Casimir inequalities for the spin-½ Heisenberg dimerized J₁–J₂ chain

Each cell n ∈ ℤ has spins aₙ and bₙ of length ½ (ħ = 1), and

H = Σₙ [4 aₙ·bₙ + 2 bₙ·aₙ₊₁ + aₙ·aₙ₊₁ + bₙ·bₙ₊₁].

Bound the ground-state energy per cell, e, in exact rationals by adding angular momenta.

Averaged over n, let x = ⟨aₙ·bₙ⟩, y = ⟨bₙ·aₙ₊₁⟩ and z = ⟨aₙ·aₙ₊₁ + bₙ·bₙ₊₁⟩/2, so that e = 4x + 2y + 2z. A block here is two groups of spins, with one coupling inside each and one between them. The pairs in a group of total length A add up to [A(A + 1) − Σs(s + 1)]/2, and groups of lengths A ≥ B have a scalar product in [−B(A + 1), AB]. A block's lowest level, averaged over its images under the lattice's symmetries, is a linear inequality on the means, and a linear program combines these.

Single bonds give x ≥ −3/4, y ≥ −3/4 and z ≥ −3/4, so e ≥ −3 − 3/2 − 3/2 = −6.

Blocks of three spins:
- (a₁ + b₁ + a₂)² ≥ 3/4 (spin ½ or more) puts its three pairs' sum at or above (3/4 − 3×3/4)/2, so x + y + z ≥ −3/4 (the last optimum had −9/4).
Then e = 2x + 2(x + y + z) ≥ −3/2 − 3/2 = −3. An optimal point is x = −3/4, y = 1/4, z = −1/4.

From above, take products of blocks in which two groups at full length are coupled to their least total spin. The projection theorem gives the moments, and a bond between blocks has their product. Periods of 1, 2, 3 and 4 cells were searched.
- Single spins, repeated every cell: point a₁ up and b₁ down. Then x = −1/4, y = −1/4 and z = 1/4, so e ≤ −1.
- Pairs, repeated every cell: couple a₁ with b₁ to a singlet, so that ⟨a₁·b₁⟩ = −3/4. Then x = −3/4, y = 0 and z = 0, so e ≤ −3.

The bounds meet: e = −3 exactly, and the last trial state is a ground state. Every ground state has x = −3/4 and x + y + z = −3/4.

With coupling J on the z bonds, e = 4x + 2y + 2Jz. Other blocks then matter too:
- b₁·(a₁ + a₂) ≥ −½×(1 + 1), so x + y ≥ −1.
- a₁·(b₁ + a₂) ≥ −½×(1 + 1), so x + z ≥ −1.
- a₂·(a₁ + b₂ + a₃) ≥ −½×(3/2 + 1), so x + 2z ≥ −5/4.
- a₂·(a₁ + a₃) ≥ −½×(1 + 1), so z ≥ −1/2.

J | optimal x, y, z | e ≥
0 to 1 | −3/4, −1/4, 1/4 | −7/2 + (1/2)J
1 to 3 | −3/4, 1/4, −1/4 | −5/2 − (1/2)J
3 to 16 | −1/4, 0, −1/2 | −1 − J